Boundary terms in a cluster bound for the Emery model on the CuO₃ chain

Spin-½ holes move on an infinite one-dimensional lattice with sites A, B, C and D in each cell. A is copper, and the rest oxygen. Each cell's bonds, with the far end's cell offset in brackets, are of two types:
  α (Cu–O): A–B, B–A(1)
  β (Cu–O): A–C, A–D
Coordination numbers are 4 for A, 2 for B, and 1 for C and D.

  H = Σ_bonds [−t T_ij + V n_i n_j] + Σ_sites [U d_i + ε n_i],

with T_ij = Σ_σ (c†_iσ c_jσ + h.c.), n_i = n_i↑ + n_i↓ and d_i = n_i↑ n_i↓. Here t = 1 and V = 0.5; U = 6, ε = 0 on A; U = 3, ε = 1 on B, C and D. There are n = 1/3 holes per site, or 4/3 per cell, and e is the ground-state energy per site.

Take the cluster A0 B0 C0 D0 A1 C1, with sites numbered 1 to 6 in that order. Sites are named by position, so B1 is site B of cell 1. Which equalities between the means of equivalent operators raise its lower bound on e most, starting from equal weights?

Bounds are rounded outwards (lower ones down, upper ones up). Gaps and percentages come from the printed numbers.

Averaging a ground state over the lattice's symmetries keeps its energy and gives equivalent terms equal means. The equivalent sites are C ~ D. So if a cluster operator h has the same total coefficient, for each type of term, as one cell of H − μ Σ n_i, then 4e − (4/3)μ = ⟨h⟩, which is at least the lowest level λ of h over all sectors of particle number and Sᶻ. Each bound has its own best μ, and a cluster's means refer to a mixture of the lowest states of h with the right density. The cluster has the bonds α 12 25, β 13 14 56. Equal weights give
  h = −(T_12 + T_25) − (2/3)(T_13 + T_14 + T_56) + 3(d_1 + d_2 + d_5) + 2(d_3 + d_4 + d_6) + 0.5(n_1 n_2 + n_2 n_5) + (1/3)(n_1 n_3 + n_1 n_4 + n_5 n_6) + n_2 + (2/3)(n_3 + n_4 + n_6) − μ[n_2 + (2/3)(n_3 + n_4 + n_6) + 0.5(n_1 + n_5)],
and e ≥ −0.4758 at μ ≈ 0.40. The largest sector has 400 states. Some of the means that should agree are (uncertified)
  d_1 0.033, d_5 0.015;
  n_1 n_2 0.154, n_2 n_5 0.115;
  n_1 0.659, n_5 0.613.

Upper bounds come from trial states. Uncorrelated sites, filled at random so as to minimize just the on-site terms, have energy 5/36. A Hartree–Fock state in a tripled cell (local spins up to 0.27, hardly any net spin, densities that differ by up to 0.14 on equivalent sites) gives e ≤ −0.3467. Matrix-product states of bond dimension 16, 40 and 100 give e ≤ −0.3906, −0.3923 and −0.3926. A gap is the distance from a lower bound to −0.3926, relative to the energy 5/36 + 0.3926 ≈ 0.5315 gained over the uncorrelated sites.

If operators F and G are equivalent in the lattice, a multiple of F − G may be added to h, and the best one forces ⟨F⟩ = ⟨G⟩. We write S_i for the spin at i, X_ij = Σ_σ (c†_iσ c_jσ + h.c.) n_i,−σ, Y_ij = Σ_σ (c†_iσ c_jσ + h.c.)(n_i,−σ − n_j,−σ)², S_ij = ½ c†_i σ c_j + h.c. (σ being the Pauli matrices) and R_kij = c†_k↑ c†_k↓ (c_i↓ c_j↑ + c_j↓ c_i↑) + h.c. For the five types of operator whose means disagree most, among simple ones on up to three orbitals, imposing just the most violated relation gives
  Y_12 − Y_25, with mean 0.100: e ≥ −0.4742;
  X_12 − X_52, with mean 0.077: e ≥ −0.4742;
  X_15 − X_51, with mean 0.070: e ≥ −0.4749;
  Y_14 − Y_56, with mean 0.058: e ≥ −0.4750;
  n_1 T_25 − n_5 T_12, with mean 0.057: e ≥ −0.4751.
Each step below makes such trials and keeps the best, reoptimizing all coefficients. An arrow is a translation, and ~ another symmetry.
step | F | G | their sites | ⟨F⟩, ⟨G⟩ before | both after | lower bound | its rise as a share of the starting gap
1 | X_12 | X_52 | A0 B0 ~ A1 B0 | 0.187, 0.110 | 0.148 | −0.4742 | 1.9%
2 | T_25 | T_12 | B0 A1 ~ A0 B0 | 0.907, 0.868 | 0.887 | −0.4737 | 0.6%
3 | T_56 | T_13 | A1 C1 → A0 C0 | 0.654, 0.572 | 0.614 | −0.4730 | 0.8%
4 | Y_13 | Y_56 | A0 C0 → A1 C1 | 0.113, 0.063 | 0.092 | −0.4715 | 1.8%
5 | T_13 | T_14 | A0 C0 ~ A0 D0 | 0.612, 0.542 | 0.586 | −0.4709 | 0.7%
6 | S_5·S_16 | S_1·S_45 | A1 A0 C1 ~ A0 D0 A1 | −0.094, −0.144 | −0.121 | −0.4695 | 1.7%
7 | n_5 | n_1 | A1 → A0 | 0.681, 0.621 | 0.632 | −0.4668 | 3.2%
8 | n_1 T_36 | n_5 T_36 | A0 C0 C1 ~ A1 C0 C1 | 0.075, 0.045 | 0.060 | −0.4654 | 1.7%
9 | Y_24 | Y_26 | B0 D0 ~ B0 C1 | 0.113, 0.083 | 0.097 | −0.4642 | 1.4%
10 | n_3 T_12 | n_6 T_25 | C0 A0 B0 ~ C1 B0 A1 | 0.090, 0.066 | 0.078 | −0.4634 | 1.0%
11 | n_6 T_12 | n_3 T_25 | C1 A0 B0 ~ C0 B0 A1 | 0.108, 0.092 | 0.098 | −0.4629 | 0.6%
12 | S_5·S_14 | S_1·S_56 | A1 A0 D0 ~ A0 A1 C1 | −0.148, −0.171 | −0.160 | −0.4622 | 0.8%
13 | T_24 | T_26 | B0 D0 ~ B0 C1 | 0.436, 0.418 | 0.425 | −0.4619 | 0.4%
14 | n_1 T_56 | n_5 T_13 | A0 A1 C1 ~ A1 A0 C0 | 0.297, 0.285 | 0.292 | −0.4617 | 0.2%
15 | R_213 | R_256 | B0 A0 C0 ~ B0 A1 C1 | 0.079, 0.070 | 0.074 | −0.4614 | 0.4%

At step 4 the largest mismatch, 0.066 between T_35 and T_16, would have gained 0.0008, against 0.0015 for the one kept. Steps 1, 4, 6, 8, 9, 10, 11, 12, 13, 14 and 15 bring in operators that h did not contain. Rounded to three decimals, the final certificate, at μ = 0.338, adds to h
  1.304(X_12 − X_52) + 0.681(T_25 − T_12) + 0.308(T_56 − T_13) + 0.152(Y_13 − Y_56) + 0.188(T_13 − T_14) + 0.391(S_5·S_16 − S_1·S_45) + 0.714(n_5 − n_1) + 0.239(n_1 T_36 − n_5 T_36) + 0.047(Y_24 − Y_26) + 0.303(n_3 T_12 − n_6 T_25) + 0.136(n_6 T_12 − n_3 T_25) + 0.359(S_5·S_14 − S_1·S_56) + 0.152(T_24 − T_26) + 0.141(n_1 T_56 − n_5 T_13) + 0.29(R_213 − R_256).
With 0, 1, 2, … holes the lowest levels are about 0.00, −2.296, −2.296, −2.296, −2.14, −1.33, −0.14, 2.11, 4.54, 8.04, 12.61, 18.31, 26.30. The proved minimum gives e ≥ [−2.2965 + 0.338 × 4/3]/4 ≥ −0.4615. A separate certificate, not shown, has less rounded coefficients, and its own minimum over all particle numbers gives −0.4614.

Optimizing the weights of H's terms imposes 12 relations and gives −0.4709. Whole families, with P_ij = c†_i↑ c†_i↓ c_j↓ c_j↑ + h.c., add to that:
family | more relations | lower bound | share of that gap closed
+ S_k·S_ij | 30 | −0.4616 | 12%
+ R_kij | 30 | −0.4624 | 11%
+ n_k T_ij | 30 | −0.4625 | 11%
+ X_ij | 18 | −0.4647 | 7.9%
+ Y_ij | 7 | −0.4675 | 4.3%
+ n_k n_i n_j | 8 | −0.4681 | 3.6%
+ T_ij | 4 | −0.4682 | 3.4%
+ n_i n_j | 4 | −0.4687 | 2.8%
+ n_k S_i·S_j | 30 | −0.4691 | 2.3%
+ S_i·S_j | 7 | −0.4697 | 1.5%
+ n_i d_j | 18 | −0.4697 | 1.5%
+ d_k T_ij | 30 | −0.4698 | 1.4%
+ P_ij | 7 | −0.4702 | 0.9%
+ the families on up to two orbitals together | 72 | −0.4607 | 13%
The first eight families' largest mismatches at the optimized weights are S_5·S_16 −0.091 against S_1·S_35 −0.139; R_315 0.050 against R_615 0.027; n_1 T_45 0.167 against n_5 T_16 0.095; X_15 0.243 against X_51 0.207; Y_23 0.102 against Y_26 0.082; n_1 n_5 n_6 0.016 against n_1 n_3 n_5 0.008; T_45 0.428 against T_16 0.359; n_1 n_6 0.089 against n_4 n_5 0.073.
The families d_i d_j and d_k S_i·S_j, with 37 relations in all, gain next to nothing alone and have no row. The last row took 3 s from a warm start, and the 15 chosen relations reach 95% of its gain over their starting point.

The gap 0.0681 of the best bound splits among the terms of H by the difference of their uncertified means:
term | coefficient per site | mean in the bound | in the best trial state | part of the gap
d_i on A | 1.5 | 0.0287 | 0.0349 | 0.009
d_i on B | 0.75 | 0.0240 | 0.0105 | −0.010
n_i on B | 0.25 | 0.4119 | 0.2943 | −0.029
d_i on C and D | 1.5 | 0.0016 | 0.0027 | 0.002
n_i on C and D | 0.5 | 0.1448 | 0.1856 | 0.020
T_ij on α bonds | −0.5 | 0.9264 | 0.6766 | 0.125
n_i n_j on α bonds | 0.25 | 0.1432 | 0.1354 | −0.002
T_ij on β bonds | −0.5 | 0.5658 | 0.6671 | −0.051
n_i n_j on β bonds | 0.25 | 0.0433 | 0.0586 | 0.004

Result: −0.4607 ≤ e ≤ −0.3926, a gap of 13%. The lower bound comes from adding the families on up to two orbitals together, by a separate certificate that is not shown. The best mean-field energy found, −0.3467, is too high by 0.0459 to 0.1140.